The anatomy of a DQG certificate for triplet NiO₂, (10e, 11o)

The model geometry, chosen for the triplet, is linear, with these bond lengths in Å: each Ni–O 1.61. H is the Coulomb Hamiltonian of 10 electrons in the 11 natural orbitals of a ³B₃g CASSCF/cc-pVDZ solution, with 17 inner orbitals (6 ag, 5 b₁u, 3 b₂u, 3 b₃u) kept full. This finite model is defined by its integrals in double precision, and its lower bounds say nothing about the continuum.

Orbitals (D2h labels; main atomic weights; outer means beyond the valence shells):
1 (b₁g): Ni 3dδ
2 (ag): σ(Ni–O); O 2p 69%, Ni 3d 29%
3 (b₃g): π(Ni–O); Ni 3d 55%, O 2p 45%
4 (b₂g): π(Ni–O); Ni 3d 62%, O 2p 38%
5 (b₃g): π*(Ni–O); O 2p 54%, Ni 3d 44%
6 (ag): σ*(Ni–O); Ni 3d 67%, O 2p 24%
7 (b₂g): π*(Ni–O); O 2p 60%, Ni 3d 37%
8 (b₁u): outer Ni f
9 (b₂u): outer Ni fπ
10 (b₃u): outer Ni f
11 (au): outer Ni fδ

The determinant Φ with occupations |22221100000⟩ and unpaired spins up lies at −1656.2417 hartree. E is H's lowest triplet eigenvalue, in millihartree (mEh) from there, and −E will be called the correlation energy. Which spin and symmetry blocks of the D, Q and G conditions carry the lower bound, and which squares hold its slack?

Energy bounds are rounded outwards (lower ones down, upper ones up). The gaps and percentages that follow come from the printed numbers, except the channels' shares in Φ and Ψ, which are rounded to add up to 100%.

⟨H⟩ is linear in the one- and two-electron density matrices (the moments), so its minimum under conditions that every state obeys is a lower bound, here certified in interval arithmetic. The minimizing moments are called the optimum. With annihilators a, occupations n = a†a and their total N, ⟨B†B⟩ ≥ 0 for any linear combination B of monomials aa (D), a†a† (Q) or a†a (G). For aaa (T1) or a†aa (T2), the three-electron terms cancel in ⟨B†B + BB†⟩ ≥ 0. T2′ is ⟨B†B + CC†⟩ ≥ 0, where C is of type a†aa and B adds single annihilators to it. The moments are averaged over the triplet (Φ's and Ψ's below, too), and obey the sum rules ⟨S²⟩ = 2 and ⟨X(N − 10)⟩ = 0 for X = 1 or a†a. So the 10 electrons form 14 singlet and 31 triplet pairs, and the 12 holes 20 and 46. The singlet operators are P(p,q) = (a_p↑a_q↓ + a_q↑a_p↓)/√2, P(p,p) = a_p↑a_p↓ and C(p,q) = (a†_p↑a_q↑ + a†_p↓a_q↓)/√2, and the triplets are represented by R(p,q) = a_p↑a_q↑ and M(p,q) = a†_p↑a_q↓. Each condition thus splits into a singlet and a triplet channel, which are matrices with a row for each operator.

Full CI (12,270 ³B₃g functions) gives a state Ψ with the leading weights |22221100000⟩ 0.835, |22201120000⟩ 0.050, |22112110000⟩ 0.038, |21122200000⟩ 0.017, |21211210000⟩ 0.016, |22211110000⟩ 0.012 and occupations 1.981, 1.953, 1.926, 1.806, 1.066, 1.056, 0.207, 0.001, 0.001, 0.001, 0.001. Another triplet lies only about 27 mEh higher, so an optimum may resemble a mixture of states more than Ψ. Ψ proves E ≤ −187.95 and is numerically exact, so a lower bound's gap to that is its own slack. DQG gives E ≥ −226.1 in 0.2 s, a gap of 38.15 mEh, or 20% of the correlation energy.

The multipliers found write H − L = Σ w B†B, with L the bound and w ≥ 0 in mEh, up to the sum rules and the spin average. So in Φ the squares add up to −L = 226.1 mEh. These are the largest, with the leading terms of each normalized B (all such details are uncertified).
block | terms of B that annihilate Φ | its other terms | w | ⟨B†B⟩ in Φ | product
G singlet Ag | 0.51 C(4,7) + 0.49 C(3,5) − 0.41 C(2,6) + … | −0.27 C(1,1) + 0.26 C(7,4) + 0.25 C(5,3) + 0.20 C(2,2) − 0.17 C(6,2) + … | 1380 | 0.11 | 152
G singlet B₂u | 0.55 C(1,10) + 0.46 C(3,8) − 0.40 C(6,9) + … | −0.03 C(9,6) + 0.03 C(10,1) − 0.03 C(8,5) + 0.03 C(11,4) + 0.02 C(8,3) + … | 4299 | 0.0036 | 15.5
G singlet B₁u | 0.53 C(1,11) − 0.47 C(3,9) − 0.41 C(6,8) + … | −0.03 C(8,6) + 0.03 C(9,5) + 0.03 C(11,1) − 0.03 C(9,3) − 0.02 C(8,2) + … | 4086 | 0.0031 | 12.7
Q singlet Ag | 0.65 P†(1,1) + 0.37 P†(4,4) + 0.36 P†(3,3) + … | 0.19 P†(7,7) + … | 201 | 0.038 | 7.64
That is 83% of the sum.

In Ψ they add up to the gap, and the bound would be exact if every B annihilated Ψ. These are the largest there.
block | terms of B that annihilate Φ | its other terms | w | ⟨B†B⟩ in Ψ | product
G singlet Ag | 0.51 C(4,7) + 0.49 C(3,5) − 0.41 C(2,6) + … | −0.27 C(1,1) + 0.26 C(7,4) + 0.25 C(5,3) + 0.20 C(2,2) − 0.17 C(6,2) + … | 1380 | 0.0077 | 10.6
G triplet Ag | 0.61 M(11,11) + 0.55 M(10,10) + 0.35 M(8,8) + … | −0.01 M(5,5) + … | 1241 | 0.0026 | 3.23
G singlet B₁g | 0.57 C(3,7) + 0.42 C(4,5) − 0.34 C(3,4) + … | 0.14 C(6,1) − 0.07 C(7,5) + 0.04 C(5,4) + 0.03 C(7,3) | 86.9 | 0.016 | 1.39
G singlet B₂u | 0.55 C(1,10) + 0.46 C(3,8) − 0.40 C(6,9) + … | −0.03 C(9,6) + 0.03 C(10,1) − 0.03 C(8,5) + 0.03 C(11,4) + 0.02 C(8,3) + … | 4299 | 0.00029 | 1.25
That is 43% of the sum.

Each channel's share of those two sums, over all its squares before rounding, and the bound without it:
channel | rows | in Φ | in Ψ | E ≥ without it | factor on the gap
D singlet | 66 | 2% | 5% | −231.2 | ×1.13
D triplet | 55 | 1% | 5% | −265.4 | ×2.03
Q singlet | 66 | 10% | 11% | −283.9 | ×2.52
Q triplet | 55 | 2% | 10% | −242.4 | ×1.43
G singlet | 121 | 84% | 54% | −884 | ×18.2
G triplet | 121 | 1% | 15% | −242.6 | ×1.43

Without the G singlet, the optimum violates G, for example on orbitals 5, 7 [π*(Ni–O)]. For B = a†₅↑a₇↑, B†B = (1−n₅↑)n₇↑ = n₇↑ − n₅↑n₇↑ has the mean 0.038 in Ψ, but −0.080 in that optimum.

Without the Q singlet, the optimum violates Q, for example on orbital 1 [Ni 3dδ]. For B = a†₁↑a†₁↓, B†B = (1−n₁↑)(1−n₁↓) = 1 − n₁↑ − n₁↓ + n₁↑n₁↓ has the mean 0.002 in Ψ, but −0.113 in that optimum.

Without the D triplet, the optimum violates D, for example on orbitals 1 [Ni 3dδ] and 10 [outer Ni f]. For B = a₁₀↑a₁↑, B†B = n₁↑n₁₀↑ has the rounded mean 0.000 in Ψ, but −0.002 in that optimum.

Without the G triplet, the optimum violates G, for example on orbitals 3, 4 [π(Ni–O)]. Take B₁ = a†₃↑a₃↓ and B₂ = a†₄↑a₄↓.
rounded mean of | Ψ | optimum
B₁†B₁ = (1−n₃↑)n₃↓ = n₃↓ − n₃↑n₃↓ | 0.036 | 0.024
B₂†B₂ = (1−n₄↑)n₄↓ = n₄↓ − n₄↑n₄↓ | 0.036 | 0.022
B₁†B₂ = a†₃↓a₃↑a†₄↑a₄↓ = a†₃↓a†₄↑a₄↓a₃↑ | −0.005 | −0.037
In the last column the cross term's size exceeds the Cauchy–Schwarz limit √(0.024×0.022) = 0.023. For B = B₁ + B₂, ⟨B†B⟩ = 0.024 + 0.022 − 2×0.037 = −0.028, against 0.062 in Ψ.

Without the Q triplet, the optimum violates Q, for example on orbitals 3 [π(Ni–O)] and 5 [π*(Ni–O)]. For B = a†₃↑a†₅↑, B†B = (1−n₃↑)(1−n₅↑) = 1 − n₃↑ − n₅↑ + n₃↑n₅↑ has the mean 0.002 in Ψ, but −0.029 in that optimum.

Dropping a single symmetry block of G gives these lower bounds, and factors on the gap.
symmetry | rows | singlet | triplet
Ag | 17 | −756 (×14.9) | −228.3 (×1.06)
B₁g | 16 | −233.0 (×1.18) | −226.1 (×1.00)
B₂g | 16 | −231.8 (×1.15) | −226.1 (×1.00)
B₃g | 16 | −228.9 (×1.07) | −226.1 (×1.00)
Au | 14 | −228.4 (×1.06) | −227.9 (×1.05)
B₁u | 14 | −279.9 (×2.41) | −228.7 (×1.07)
B₂u | 14 | −302.5 (×3.00) | −228.9 (×1.07)
B₃u | 14 | −233.1 (×1.18) | −227.9 (×1.05)

Adding three-index channels to DQG, one at a time:
added | rows | E ≥ | gap closed | seconds
T1 doublet | 440 | −223.0 | 8.1% | 0.6
T1 quartet | 165 | −225.3 | 2.1% | 0.3
T2′ doublet | 1342 | −197.84 | 74% | 4.2
T2′ quartet | 605 | −222.0 | 11% | 0.8
all four | 2552 | −197.17 | 76% | 5.5